8 bosons with Coulomb and linear forces in 3D

In the 3D continuum (ħ = 1), 8 bosons have H = Σ pᵢ²/2 + Σ (−1/rᵢⱼ + 2rᵢⱼ), with 28 pairs. Bound the lowest energy E at zero total momentum.

Final and intermediate bounds are rounded outwards (lower ones down, upper ones up), with their coefficients rounded in the safe direction. Gaps come from the printed numbers.

1. Hall and Post's identity. At zero total momentum Σ pᵢ² = Σ (pᵢ − pⱼ)²/8, so H is 1/4 of a sum over pairs of h = −∇² − 4/r + 8r.

2. A Coulomb envelope. Positive powers of r are convex in 1/r, so they lie above their tangents, and −∇² − g/r ≥ −g²/(2ℓ + 2)² at angular momentum ℓ.
Touching at r = 0.4, h ≥ −∇² + 6.4 − 5.28/r ≥ 6.4 − 5.28²/4 ≥ −0.570.
So E ≥ 7(−0.570) = −3.99.

3. Local energies. If φu > 0 and Q = r(h − ε)(φu)/φ ≥ 0, then h ≥ ε at that angular momentum, by Barta's inequality. The polynomial u is the series solution of Q = 0, cut off and rounded down.
ε = 0.3, φ = exp(−3.5r): Q = −ru″ − (2 − 7r)u′ + (3 − 12.55r + 8r²)u.
Then u = 1 + 1.5r gives Q ≥ 2.45r − 10.83r² + 12r³ ≥ 0, as 10.83² ≤ 4·2.45·12.
ε = 0.56, φ = exp(−4.2r): Q = −ru″ − (2 − 8.4r)u′ + (4.4 − 18.2r + 8r²)u.
Then u = 1 + 2.2r + 1.66r² gives Q ≥ 3.152r² − 12.62r³ + 13.28r⁴ ≥ 0, as 12.62² ≤ 4·3.152·13.28.
ε = 0.68, φ = exp(−4.8r): Q = −ru″ − (2 − 9.6r)u′ + (5.6 − 23.72r + 8r²)u.
Then u = 1 + 2.8r + 3.14r² + 1.62r³ gives Q ≥ 0.016r² + 3.647r³ − 13.31r⁴ + 12.96r⁵ ≥ 0, as 13.31² ≤ 4·3.647·12.96.
ε = 0.72, φ = exp(−5.3r): Q = −ru″ − (2 − 10.6r)u′ + (6.6 − 28.81r + 8r²)u.
Then u = 1 + 3.3r + 4.658r² + 3.534r³ + 1.395r⁴ gives Q ≥ 0.002r + 0.0114r² + 0.00862r³ + 3.8044r⁴ − 11.918r⁵ + 11.16r⁶ ≥ 0, as 11.918² ≤ 4·3.8044·11.16.
The first polynomial gives E ≥ 7·0.3 = 2.1, and the last E ≥ 7·0.72 = 5.04.

4. A trial state. With all 8 in exp(−r²/2), the relative motion has the oscillator energy 21/2, half of it kinetic, and Σ⟨1/rᵢⱼ⟩ = 28·√(2/π) ≥ 22.340 and Σ⟨rᵢⱼ⟩ = 28·2√(2/π) ≤ 44.682.

5. The upper bound. Stretching that state by t gives ⟨H⟩ ≤ 21/(4t²) − 22.34/t + 89.364t. At t = 0.33, E ≤ 10.01.

Result: 5.04 ≤ E ≤ 10.01. Relative to the trial state's kinetic energy, (21/4)/0.33² ≈ 48.2, the gaps are 29.0% (Coulomb envelope), 16.4% (first polynomial) and 10.3% (last polynomial). The pair's numerical solution, which guided each ε, would give 5.46 (uncertified).

Second case. 8 bosons have H = Σ pᵢ²/2 + Σ (−1/rᵢⱼ + 5rᵢⱼ), with 28 pairs.

1. Hall and Post's identity. At zero total momentum Σ pᵢ² = Σ (pᵢ − pⱼ)²/8, so H is 1/4 of a sum over pairs of h = −∇² − 4/r + 20r.

2. A Coulomb envelope.
Touching at r = 0.33, h ≥ −∇² + 13.2 − 6.178/r ≥ 13.2 − 6.178²/4 ≥ 3.658.
So E ≥ 7·3.658 ≥ 25.60.

3. Local energies.
ε = 5.3, φ = exp(−4.3r): Q = −ru″ − (2 − 8.6r)u′ + (4.6 − 23.79r + 20r²)u.
Then u = 1 + 2.3r gives Q ≥ 6.57r − 34.72r² + 46r³ ≥ 0, as 34.72² ≤ 4·6.57·46.
ε = 5.9, φ = exp(−5.3r): Q = −ru″ − (2 − 10.6r)u′ + (6.6 − 33.99r + 20r²)u.
Then u = 1 + 3.3r + 3.79r² gives Q ≥ 0.03r + 13.19r² − 62.83r³ + 75.8r⁴ ≥ 0, as 62.83² ≤ 4·13.19·75.8.
ε = 6.12, φ = exp(−6.2r): Q = −ru″ − (2 − 12.4r)u′ + (8.4 − 44.56r + 20r²)u.
Then u = 1 + 4.2r + 7.13r² + 5.79r³ gives Q ≥ 0.02r + 0.084r² + 30.31r³ − 115.5r⁴ + 115.8r⁵ ≥ 0, as 115.5² ≤ 4·30.31·115.8.
ε = 6.27, φ = exp(−6.8r): Q = −ru″ − (2 − 13.6r)u′ + (9.6 − 52.51r + 20r²)u.
Then u = 1 + 4.8r + 9.808r² + 10.74r³ + 6.113r⁴ gives Q ≥ 0.002r + 0.0064r² + 0.01792r³ + 23.434r⁴ − 106.20r⁵ + 122.26r⁶ ≥ 0, as 106.20² ≤ 4·23.434·122.26.
The first polynomial gives E ≥ 7·5.3 = 37.1, and the last E ≥ 7·6.27 = 43.89.

4. A trial state. As in the last case.

5. The upper bound. Stretching that state by t gives ⟨H⟩ ≤ 21/(4t²) − 22.34/t + 223.41t. At t = 0.27, E ≤ 49.60.

Result: 43.89 ≤ E ≤ 49.60. Relative to the trial state's kinetic energy, (21/4)/0.27² ≈ 72.0, the gaps are 33.3% (Coulomb envelope), 17.4% (first polynomial) and 7.9% (last polynomial). The pair's numerical solution would give 44.65 (uncertified).

Third case. 8 bosons have H = Σ pᵢ²/2 + Σ (−1/rᵢⱼ + 12rᵢⱼ), with 28 pairs.

1. Hall and Post's identity. At zero total momentum Σ pᵢ² = Σ (pᵢ − pⱼ)²/8, so H is 1/4 of a sum over pairs of h = −∇² − 4/r + 48r.

2. A Coulomb envelope.
Touching at r = 0.27, h ≥ −∇² + 25.92 − 7.4992/r ≥ 25.92 − 7.4992²/4 ≥ 11.86.
So E ≥ 7·11.86 ≥ 83.0.

3. Local energies.
ε = 14.8, φ = exp(−5.3r): Q = −ru″ − (2 − 10.6r)u′ + (6.6 − 42.89r + 48r²)u.
Then u = 1 + 3.3r gives Q ≥ 13.87r − 93.54r² + 158.4r³ ≥ 0, as 93.54² ≤ 4·13.87·158.4.
ε = 15.8, φ = exp(−7r): Q = −ru″ − (2 − 14r)u′ + (10 − 64.8r + 48r²)u.
Then u = 1 + 5r + 9.2r² gives Q ≥ 73.6r² − 357r³ + 441r⁴ ≥ 0, as 357² ≤ 4·73.6·441.
ε = 16.6, φ = exp(−7.9r): Q = −ru″ − (2 − 15.8r)u′ + (11.8 − 79.01r + 48r²)u.
Then u = 1 + 5.9r + 13.97r² + 15.67r³ gives Q ≥ 0.01r + 0.099r² + 107.09r³ − 567.53r⁴ + 752.16r⁵ ≥ 0, as 567.53² ≤ 4·107.09·752.16.
ε = 16.81, φ = exp(−8.8r): Q = −ru″ − (2 − 17.6r)u′ + (13.6 − 94.25r + 48r²)u.
Then u = 1 + 6.8r + 19.65r² + 30.50r³ + 24.97r⁴ gives Q ≥ 0.01r + 0.02r² + 0.1875r³ + 166.05r⁴ − 889.43r⁵ + 1198.5r⁶ ≥ 0, as 889.43² ≤ 4·166.05·1198.5.
The first polynomial gives E ≥ 7·14.8 = 103.6, and the last E ≥ 7·16.81 ≥ 117.6.

4. A trial state. As in the last case.

5. The upper bound. Stretching that state by t gives ⟨H⟩ ≤ 21/(4t²) − 22.34/t + 536.19t. At t = 0.22, E ≤ 124.9.

Result: 117.6 ≤ E ≤ 124.9. Relative to the trial state's kinetic energy, (21/4)/0.22² ≈ 108, the gaps are 38.8% (Coulomb envelope), 19.7% (first polynomial) and 6.8% (last polynomial). The pair's numerical solution would give 119.3 (uncertified).